Binary alloy on the square lattice, with V₁, V₃ and W

The infinite square lattice consists of the integer points (x, y), with metric R² = x² + y². Each site has an occupation n = 0 or 1, and H = Σ V nᵢnⱼ + Σ W nᵢnⱼnₖ, counting each pair once, with couplings labelled by symmetry class. A solute atom has n = 1, and a host atom n = 0. W acts on every image of the right triangle (0,0), (1,0), (0,1) (4 per site).

class | R² | example | pairs per site
1 | 1 | (0,0) to (1,0) | 2
3 | 4 | (0,0) to (2,0) | 2

Bound the least energy per site E₀ at each concentration θ from 0 to 1, for (V₁, V₃, W) = (8, 5, −2), (10, 2, −1), (6, −3, 1), (12, 2, 1), (6, 1, 2), (−20, 3, 7), (2, 2, 1), (3, 2, 1), (5, 3, −2) and (6, 1, −1).

With spatial averages θ = ⟨n⟩, P = ⟨nᵢnⱼ⟩ and T = ⟨nᵢnⱼnₖ⟩, the energy per site is E = 2V₁P₁ + 2V₃P₃ + 4WT. An inequality that holds in every state of a small cluster can be averaged over all the cluster's symmetry images. That makes it a linear constraint on these moments in any configuration, periodic or not. Below, a, b, c, … are the values on a cluster's sites, in order, and brackets give the classes of their pairs. Coexisting domains of two structures attain the chord between their points (θ, E). Kanamori's method proves a chord to be E₀ by writing E minus the chord as a sum of nonnegative terms.

For (8, 5, −2), E = 16P₁ + 10P₃ − 8T. A search of periodic cells suggests these structures, with moments (θ, P₁, P₃, T):
I: the pure host; (0, 0, 0, 0); E = 0
II: solute atoms only where x − y ≡ 0 mod 3 (3-site cell); (1/3, 0, 0, 0); E = 0
III: solute atoms only where x − y ≡ 0, 1 mod 4 (4-site cell); (1/2, 1/4, 0, 1/8); E = 3
IV: host atoms only where x − y ≡ 0 mod 3 (3-site cell); (2/3, 1/3, 1/3, 1/6); E = 22/3
V: the pure solute; (1, 1, 1, 1); E = 18

On the right triangle a (0,0), b (1,0), c (0,1) [ab, ac in class 1; abc in T], ⟨ab(1−c) + ac(1−b)⟩ = 2P₁ − 2T, so L₁ = P₁ − T ≥ 0.
Chord I–II is exact, as E = 8L₁ + 8P₁ + 10P₃ ≥ 0.
On the straight row a (0,0), b (1,0), c (2,0) [ab, bc in class 1; ac in 3], the integer N = a+b+c has ⟨N⟩ = 3θ and ⟨N²⟩ = 3θ + 4P₁ + 2P₃, so (N−1)(N−2) ≥ 0 gives L₂ = 1 − 3θ + 2P₁ + P₃ ≥ 0.
On a (−1,0), b (0,0), c (1,0), d (0,1) [ab, bc, bd in 1; ac in 3; abd, bcd in T], L₃ = ⟨abc(1−d) + d(1−a)(1−c) + (1−a)(1−b)(1−c)(1−d)⟩ = 1 − 3θ + 3P₁ + P₃ − 2T ≥ 0.
Chord II–III is exact, as E − (18θ − 6) = 2L₂ + 4L₃ + 4P₃ ≥ 0.
On (0,0), (2,0) [in class 3], L₄ = ⟨(1−a)(1−b)⟩ = 1 − 2θ + P₃ ≥ 0.
Chord III–IV is exact, as E − (26θ − 10) = 2L₂ + 4L₃ + 4L₄ ≥ 0.
On (0,0), (1,0) [in class 1], L₅ = ⟨(1−a)(1−b)⟩ = 1 − 2θ + P₁ ≥ 0.
Chord IV–V is exact, as E − (32θ − 14) = 4L₃ + 6L₄ + 4L₅ ≥ 0.

The formation energies E − 18θ are −6 (II), −6 (III) and −14/3 (IV). A linear program at fixed θ also bounds E₀, starting from the range that the one-site moment leaves each term alone (Fréchet's inequalities). The table gives its bound at the θ of II, III and IV as larger clusters are admitted, and the worst gap there, relative to the 70/27 by which II beats a random arrangement with the same θ, which has E = 70/27.

θ | 1/3 | 1/2 | 2/3 | gap
each term alone (Fréchet) | −8/3 | −4 | 10/3 | 270%
plus L on ≤ 3 sites | 0 | 2 | 6 | 51%
plus L on ≤ 4 sites | 0 | 3 | 22/3 | 0

For (10, 2, −1), E = 20P₁ + 4P₃ − 4T. The candidates are:
I: θ = 0, E = 0
II: θ = 1/3, E = 0
VI: solute atoms only where x + y ≡ 0 mod 2 (2-site √2×√2 cell); (1/2, 0, 1/2, 0); E = 2
IV: θ = 2/3, E = 22/3
V: θ = 1, E = 20

Chord I–II is exact, as E = 4L₁ + 16P₁ + 4P₃ ≥ 0.
Chord II–VI is exact, as E − (12θ − 4) = 4L₁ + 4L₂ + 8P₁ ≥ 0.
Chord VI–IV is exact, as E − (32θ − 14) = 2L₂ + 2L₃ + 10L₅ ≥ 0.
Chord IV–V is exact, as E − (38θ − 18) = 2L₃ + 2L₄ + 14L₅ ≥ 0.
The formation energies E − 20θ are −20/3 (II), −8 (VI) and −6 (IV).

For (6, −3, 1), E = 12P₁ − 6P₃ + 4T. The candidates are:
I: θ = 0, E = 0
VI: θ = 1/2, E = −3
VII: host atoms only at (0,0), with periods (2,0), (0,2) (4-site 2×2 cell); (3/4, 1/2, 3/4, 1/4); E = 5/2
V: θ = 1, E = 10

On the sites of L₄, L₆ = ⟨b(1−a)⟩ = θ − P₃ ≥ 0.
Chord I–VI is exact, as E + 6θ = 6L₆ + 12P₁ + 4T ≥ 0.
On the square a (0,0), b (1,0), c (0,1), d (1,1), add these lines, whose means follow the arrows:
  −(a + b + c + d) → −4θ
  abc + abd + acd + bcd → 4T
Over 2⁴ states the least sum is −2, so L₇ = 1 − 2θ + 2T ≥ 0.
Chord VI–VII is exact, as E − (22θ − 14) = 12L₅ + 6L₆ + 2L₇ ≥ 0.
On the sites of L₁, L₈ = ⟨a(1−b)(1−c)⟩ = θ − 2P₁ + T ≥ 0.
Chord VII–V is exact, as E − (30θ − 20) = 20L₅ + 6L₆ + 4L₈ ≥ 0.
The formation energies E − 10θ are −8 (VI) and −5 (VII).

For (12, 2, 1), E = 24P₁ + 4P₃ + 4T. The candidates are:
I: θ = 0, E = 0
II: θ = 1/3, E = 0
VI: θ = 1/2, E = 2
IV: θ = 2/3, E = 10
VIII: host atoms only where 2x − y ≡ 0 mod 5 (5-site √5×√5 cell); (4/5, 3/5, 3/5, 2/5); E = 92/5
V: θ = 1, E = 32

Chord I–II is exact, as E = 24P₁ + 4P₃ + 4T ≥ 0.
Chord II–VI is exact, as E − (12θ − 4) = 4L₂ + 16P₁ + 4T ≥ 0.
Chord VI–IV is exact, as E − (48θ − 22) = 4L₂ + 16L₅ + 2L₇ ≥ 0.
On the centred square a (0,−1), b (−1,0), c (0,0), d (1,0), e (0,1), add:
  c − (a + b + d + e) → −3θ
  −(ac + bc + cd + ce) → −4P₁
  ae + bd → 2P₃
  abc + acd + bce + cde → 4T
Over 2⁵ states the least sum is −2, so L₉ = 2 − 3θ − 4P₁ + 2P₃ + 4T ≥ 0.
Chord IV–VIII is exact, as E − (63θ − 32) = 2L₄ + 28L₅ + L₉ ≥ 0.
Chord VIII–V is exact, as E − (68θ − 36) = 4L₄ + 32L₅ + 4L₈ ≥ 0.
The formation energies E − 32θ are −32/3 (II), −14 (VI), −34/3 (IV) and −36/5 (VIII).

For (6, 1, 2), E = 12P₁ + 2P₃ + 8T. The candidates are:
I: θ = 0, E = 0
II: θ = 1/3, E = 0
VI: θ = 1/2, E = 1
IV: θ = 2/3, E = 6
IX: host atoms only where 2x + y ≡ 0 mod 4 (4-site cell); (3/4, 1/2, 5/8, 1/4); E = 37/4
VIII: θ = 4/5, E = 58/5
V: θ = 1, E = 22

Chord I–II is exact, as E = 12P₁ + 2P₃ + 8T ≥ 0.
Chord II–VI is exact, as E − (6θ − 2) = 2L₂ + 8P₁ + 8T ≥ 0.
Chord VI–IV is exact, as E − (30θ − 14) = 2L₂ + 8L₅ + 4L₇ ≥ 0.
Chord IV–IX is exact, as E − (39θ − 20) = 16L₅ + 2L₇ + L₉ ≥ 0.
Chord IX–VIII is exact, as E − (47θ − 26) = 24L₅ + 4L₈ + L₉ ≥ 0.
Chord VIII–V is exact, as E − (52θ − 30) = 2L₄ + 28L₅ + 8L₈ ≥ 0.
The formation energies E − 22θ are −22/3 (II), −10 (VI), −26/3 (IV), −29/4 (IX) and −6 (VIII).

For (−20, 3, 7), E = −40P₁ + 6P₃ + 28T. The candidates are:
I: θ = 0, E = 0
X: solute atoms only where y ≡ 0 mod 3 (3-site cell); (1/3, 1/6, 1/6, 0); E = −17/3
XI: host atoms only where 3x − y ≡ 0, 1, 3, 4 mod 9 (9-site cell); (5/9, 1/3, 5/18, 1/9); E = −77/9
XII: host atoms only where 3x + y ≡ 0, 1 mod 6 (6-site cell); (2/3, 5/12, 1/2, 1/6); E = −9
IX: θ = 3/4, E = −37/4
VIII: θ = 4/5, E = −46/5
V: θ = 1, E = −6

On the sites of L₉, add:
  3c → 3θ
  −2(ac + bc + cd + ce) → −8P₁
  ae + bd → 2P₃
  abc + acd + bce + cde → 4T
Over 2⁵ states the least sum is 0, so L₁₀ = 3θ − 8P₁ + 2P₃ + 4T ≥ 0.
Chord I–X is exact, as E + 17θ = 8L₈ + 3L₁₀ + 8T ≥ 0.
On a (0,−1), b (−1,0), c (0,0), d (1,0), e (0,1), f (1,1), add:
  4c − (a + b) → 2θ
  −(ac + bc + df + ef) − 4(cd + ce) → −12P₁
  ae + bd → 2P₃
  ab + ad + be − de − 2cf → 0, in a further class 2, with R² = 2
  4cde + 3(cdf + cef) + 2def → 12T
Over 2⁶ states the least sum is −1, so L₁₁ = 1 + 2θ − 12P₁ + 2P₃ + 12T ≥ 0.
Chord X–XI is exact, as E − (−13θ − 4/3) = (16/3)L₈ + (5/3)L₁₀ + (4/3)L₁₁ ≥ 0.
On the sites of L₁₁, add:
  −2(a + b) → −4θ
  −2(cd + ce + df + ef) → −8P₁
  ae + bd → 2P₃
  ab + ad + be − 3de → 0, in class 2
  4(cde + def) + 2(cdf + cef) → 12T
Over 2⁶ states the least sum is −3, so L₁₂ = 3 − 4θ − 8P₁ + 2P₃ + 12T ≥ 0.
Chord XI–XII is exact, as E − (−4θ − 19/3) = (40/3)L₈ + (8/3)L₉ + (1/3)L₁₂ ≥ 0.
Chord XII–IX is exact, as E − (−3θ − 7) = L₇ + 14L₈ + 3L₉ ≥ 0.
Chord IX–VIII is exact, as E − (θ − 10) = 4L₅ + 16L₈ + 3L₉ ≥ 0.
Chord VIII–V is exact, as E − (16θ − 22) = 6L₄ + 16L₅ + 28L₈ ≥ 0.
The formation energies E + 6θ are −11/3 (X), −47/9 (XI), −5 (XII), −19/4 (IX) and −22/5 (VIII). At θ = 1/3 the linear program's bound, with Fréchet's inequalities always kept, drops from −17/3 to −55/9 without L₈ and −56/9 without L₁₀. No other single L matters there.

For (2, 2, 1), E = 4P₁ + 4P₃ + 4T. The candidates are:
I: θ = 0, E = 0
II: θ = 1/3, E = 0
XIII: solute atoms only where 6x − y ≡ 0, 1, 4, 5, 8, 11 mod 14 (14-site cell); (3/7, 1/7, 0, 1/28); E = 5/7
IV: θ = 2/3, E = 10/3
VIII: θ = 4/5, E = 32/5
V: θ = 1, E = 12

Chord I–II is exact, as E = 4P₁ + 4P₃ + 4T ≥ 0.
On a (0,0), b (1,0), c (2,0), d (0,1), e (1,1), f (2,1), g (1,2), add:
  2g − (b + d + e + f) − 2(a + c) → −6θ
  ab + ad + bc + cf − eg → 3P₁
  2ac + df → 3P₃
  ae + ce − (dg + fg) → 0, in class 2
  af + cd − (ag + cg) → 0, in a further class 4, with R² = 5
  bde + bef + deg + efg → 4T
Over 2⁷ states the least sum is −2, so L₁₃ = 2 − 6θ + 3P₁ + 3P₃ + 4T ≥ 0.
Chord II–XIII is exact, as E − ((15/2)θ − 5/2) = (1/2)L₂ + L₁₃ + (1/2)P₃ ≥ 0.
On the sites of L₉, add:
  −(a + b + c + d + e) → −5θ
  ae + bd → 2P₃
  abc + acd + bce + cde → 4T
Over 2⁵ states the least sum is −2, so L₁₄ = 2 − 5θ + 2P₃ + 4T ≥ 0.
Chord XIII–IV is exact, as E − (11θ − 4) = 2L₂ + L₁₄ ≥ 0.
Chord IV–VIII is exact, as E − (23θ − 12) = 2L₄ + 8L₅ + L₉ ≥ 0.
Chord VIII–V is exact, as E − (28θ − 16) = 4L₄ + 12L₅ + 4L₈ ≥ 0.
The formation energies E − 12θ are −4 (II), −31/7 (XIII), −14/3 (IV) and −16/5 (VIII).

For (3, 2, 1), E = 6P₁ + 4P₃ + 4T. The candidates are:
I: θ = 0, E = 0
II: θ = 1/3, E = 0
XIV: solute atoms only at (0,0), (2,0), (1,1), (1,2), with periods (3,0), (0,3) (9-site 3×3 cell); (4/9, 1/9, 1/9, 0); E = 10/9
XV: solute atoms only where 2x + y ≡ 0, 1 mod 4 (4-site cell); (1/2, 1/8, 1/4, 0); E = 7/4
IV: θ = 2/3, E = 4
VIII: θ = 4/5, E = 38/5
V: θ = 1, E = 14

Chord I–II is exact, as E = 6P₁ + 4P₃ + 4T ≥ 0.
Chord II–XIV is exact, as E − (10θ − 10/3) = 2L₂ + (2/3)L₁₃ + (4/3)T ≥ 0.
Chord XIV–XV is exact, as E − ((23/2)θ − 4) = 3L₂ + (1/2)L₁₄ + 2T ≥ 0.
Chord XV–IV is exact, as E − ((27/2)θ − 5) = 3L₂ + L₇ + (1/2)L₁₄ ≥ 0.
Chord IV–VIII is exact, as E − (27θ − 14) = 2L₄ + 10L₅ + L₉ ≥ 0.
Chord VIII–V is exact, as E − (32θ − 18) = 4L₄ + 14L₅ + 4L₈ ≥ 0.
The formation energies E − 14θ are −14/3 (II), −46/9 (XIV), −21/4 (XV), −16/3 (IV) and −18/5 (VIII).

For (5, 3, −2), E = 10P₁ + 6P₃ − 8T. The candidates are:
I: θ = 0, E = 0
II: θ = 1/3, E = 0
III: θ = 1/2, E = 3/2
V: θ = 1, E = 8

Chord I–II is exact, as E = 8L₁ + 2P₁ + 6P₃ ≥ 0.
On a (−1,0), b (0,0), c (1,0), d (0,1) [bd in 1; ac in 3; abd, bcd in T], L₁₅ = ⟨abc(1−d) + ac(1−b) + bd(1−a)(1−c)⟩ = P₁ + P₃ − 2T ≥ 0.
Chord II–III is exact, as E − (9θ − 3) = 2L₂ + L₃ + 3L₁₅ ≥ 0.
Chord III–V is exact, as E − (13θ − 5) = 3L₃ + 2L₄ + L₁₅ ≥ 0.
The formation energies E − 8θ are −8/3 (II) and −5/2 (III). At θ = 1/2 the linear program's bound drops from 3/2 to 4/3 without L₃ and 4/3 without L₁₅. No other single L matters there.

For (6, 1, −1), E = 12P₁ + 2P₃ − 4T. The candidates are:
I: θ = 0, E = 0
II: θ = 1/3, E = 0
VI: θ = 1/2, E = 1
V: θ = 1, E = 10

Chord I–II is exact, as E = 4L₁ + 8P₁ + 2P₃ ≥ 0.
Chord II–VI is exact, as E − (6θ − 2) = 4L₁ + 2L₂ + 4P₁ ≥ 0.
Chord VI–V is exact, as E − (18θ − 8) = 2L₃ + 6L₅ ≥ 0.
The formation energies E − 10θ are −10/3 (II) and −4 (VI).

The searches whose results were kept took 0.7 s.